A conformal image of the disc, of degree 7 and with twofold symmetry

The region is the image of |z| < 1 under f = z + z³/3 + z⁵/5 + z⁷/7. Bound the lowest eigenvalue λ of the continuum −∇² with a hard wall.

Bounds are rounded outwards (lower ones down, upper ones up). Gaps and percentages come from the printed bounds.

Here f′ = 1 + z² + z⁴ + z⁶. As (1 − z²)f′ = 1 − z⁸ has a positive real part, f is close-to-convex and so one-to-one (Kaplan). Pulled back to the disc, with z = r exp(iθ), the problem is −∇²ψ = λ|f′|²ψ. The area is π(1 + 1/3 + 1/5 + 1/7) ≤ 1.67620π, so with j = 2.4048255…, Faber–Krahn gives λ ≥ j²/1.67620 ≥ 3.450. The trial state 1 − r² gives λ ≤ 1/(1/6 + 1/60 + 1/210 + 1/504) ≤ 5.261. The torsion function solves −∇²w₁ = |f′|² term by term:

source | term of w₁ | ∫source×w₁/π
1 | (1 − r²)/4 | 533/3360
r⁴ | (1 − r⁶)/36 | 0.02874
r⁸ | (1 − r¹⁰)/100 | 0.01201
r¹² | (1 − r¹⁴)/196 | 0.00661
2r² × cos 2θ | (r² − r⁴)/6 × cos 2θ | 113/5040
2r⁶ × cos 2θ | (r² − r⁸)/30 × cos 2θ | 0.00948
2r¹⁰ × cos 2θ | (r² − r¹²)/70 × cos 2θ | 0.00526
2r⁴ × cos 4θ | (r⁴ − r⁶)/10 × cos 4θ | 43/8400
2r⁸ × cos 4θ | (r⁴ − r¹⁰)/42 × cos 4θ | 11/3920
2r⁶ × cos 6θ | (r⁶ − r⁸)/14 × cos 6θ | 1/784

The last column adds up to m₁ ≤ 0.25236. The disc with the same torsional rigidity πm₁ has a lower level (Kohler-Jobin), so λ ≥ j²/√(8m₁) ≥ 4.0701. Iterate −∇²wₙ₊₁ = |f′|²wₙ exactly, with mₙ = ∫|f′|²wₙ/π and m₀ = area/π. Then wₙ has the energy m₂ₙ₋₁/m₂ₙ, an upper bound, and the variance m₂ₙ₋₂/m₂ₙ − (m₂ₙ₋₁/m₂ₙ)². From below, Payne–Rayner's (∫ψ)² ≥ (4π/λ)∫ψ² gives λ²ⁿ⁺¹ ≥ 4/m₂ₙ, and Temple can use λ₂ ≥ 6.9, twice Faber–Krahn's bound (Krahn–Szegő).

n | m₂ₙ₋₁ | m₂ₙ | variance | Payne–Rayner | Temple | upper | Temple's gap/upper | time so far
1 | 0.252355 | 0.0506593 | 8.273 | 4.2900 | 0.669 | 4.9815 | 87% | 3 ms
2 | 0.0105248 | 0.00220381 | 0.18 | 4.4851 | 4.691 | 4.776 | 1.8% | 20 ms
3 | 0.000462577 | 9.71779×10⁻⁵ | 0.0195 | 4.5626 | 4.7509 | 4.76011 | 0.19% | 50 ms

The best mixtures of the first two, three and four iterates put λ in [4.712, 4.766], [4.7560, 4.7577] and [4.757577, 4.757584]. Against the last upper bound, Faber–Krahn is 27% too low, and Kohler-Jobin 14%.